Ground-state energy in the plane of jellium with the softened repulsion 1/√(r² + 0.25)

Identical classical particles lie in the plane at mean density 1, with the pair energy v(r) = 1/√(r² + 0.25). A uniform neutralizing background removes the k = 0 Fourier component. Bound e₀, the infimum of the energy per particle e over all periodic configurations, with any cell and any number of particles in it.

Bounds are rounded outwards (lower ones down, upper ones up). Gaps come from the printed bounds.

The potential is a mixture of Gaussians, v = ∫ exp(−τr²) dμ with dμ = τ^(−1/2) exp(−0.25τ) dτ/√π. Each is positive and has a positive transform, so it contributes at least the larger of 0 and [(π/τ) − 1]/2, before the background is subtracted. So split v at τ = π into the narrow part s and the wide part w, with ŵ(k) = ∫₀^π (π/τ) exp(−π²k²/τ) dμ. Poisson summation gives
e = b + ½ Σ n s(r) + ½ Σ m ŵ(k),
where n is the mean number of partners at distance r, m ≥ 0 is the Bragg intensity at |k| > 0 (1 for each reciprocal vector of a lattice), and transforms use exp(−2πik·x). Both sums are nonnegative, as in Onsager's argument, so e₀ ≥ b = [−ŝ(0) − w(0)]/2 ≈ (−0.251855 − 1.579817)/2, which rounds down to −0.915836.

Crystals, with both sums taken over all shells and their tails bounded:
crystal | first two r (n) | ½ Σ n s | first two k (m) | ½ Σ m ŵ | e, at most
triangular | 1.075 (6), 1.861 (6) | 0.00752 | 1.075 (6), 1.861 (6) | 0.01038 | −0.89793
square | 1 (4), 1.414 (4) | 0.00930 | 1 (4), 1.414 (4) | 0.01329 | −0.89324
honeycomb | 0.877 (3), 1.52 (6) | 0.01700 | 0.76 (1.5), 1.316 (6) | 0.03304 | −0.86579
kagome | 0.931 (4), 1.612 (4) | 0.01536 | 0.62 (0.67), 1.075 (0.67) | 0.04205 | −0.85842
Carried to more digits, the first has e ≤ −0.897932222079.

The sums can't both be small. For any radial Schwartz function g, Σ n g(r) − Σ m ĝ(k) = ĝ(0) − g(0), so g ≤ s and ĝ ≥ −ŵ give Cohn and Kumar's bound e₀ ≥ b + [ĝ(0) − g(0)]/2. One shell, the same in r and k, satisfies this identity for every cubic in x = πr² times e⁻ˣ if 2x² − 9x + 6 = 0 and n = m = eˣ/(2x − 1). The larger root is x = 3.686, so r = 1.0832 and n = 6.260. A cubic can thus gain at most (6.260/2)(0.002335 + 0.003212), which rounds up to 0.0174. With x = πr² and y = πk², the transform takes x, x², x³ times e⁻ˣ to 1 − y, 2 − 4y + y², 6 − 18y + 9y² − y³ times e⁻ʸ. So
g = (−0.04407 + 0.01406x + 0.02793x² − 0.005876x³) e⁻ˣ has
ĝ = (−0.009406 − 0.020012y − 0.024954y² + 0.005876y³) e⁻ʸ.
Interval arithmetic proves both inequalities for this pair, which gains 0.017332: e₀ ≥ −0.89851.

Optimized polynomials, verified in the same way. Gaps are relative to the correlation energy, 0.8979, by which the upper bound undercuts the 0 of uncorrelated particles. The shells (uncertified) are the first with a weight over 0.001 in the relaxed optimum, the cheapest n, m ≥ 0 that obey Poisson's formula to that degree. No configuration need have them.
degree | r (n) | k (m) | lower bound | gap | seconds
3 | 1.083 (6.26) | 1.083 (6.26) | −0.898477 | 0.061% | 0.07
7 | 1.076 (6.03), 1.92 (9.31) | 1.075 (6.03), 1.92 (9.31) | −0.8979862 | 0.0060% | 0.1
11 | 1.075 (6.01), 1.884 (7.32) | 1.075 (6.01), 1.884 (7.32) | −0.8979485 | 0.0018% | 0.2
19 | 1.075 (6), 1.861 (6) | 1.075 (6), 1.861 (6) | −0.897932257 | 3.9×10⁻⁶% | 0.3
31 | 1.075 (6), 1.861 (6) | 1.075 (6), 1.861 (6) | −0.897932222158 | 8.8×10⁻⁹% | 0.6
So −0.897932222158 ≤ e₀ ≤ −0.897932222079.

With the g of degree 31, Σ n (s − g) is at most twice the gap of 7.9×10⁻¹¹ in any configuration at least as good as the best crystal here. For r ≤ 0.85, s − g ≥ 0.0068, so a particle averages at most 2.4×10⁻⁸ partners there, where an ideal gas has 2.3. For r ≤ 0.95, s − g ≥ 0.0014, so a particle averages at most 1.2×10⁻⁷ partners there, where an ideal gas has 2.8. For 1.25 ≤ r ≤ 1.55, s − g ≥ 0.00029, so a particle averages at most 5.5×10⁻⁷ partners there, where an ideal gas has 2.6.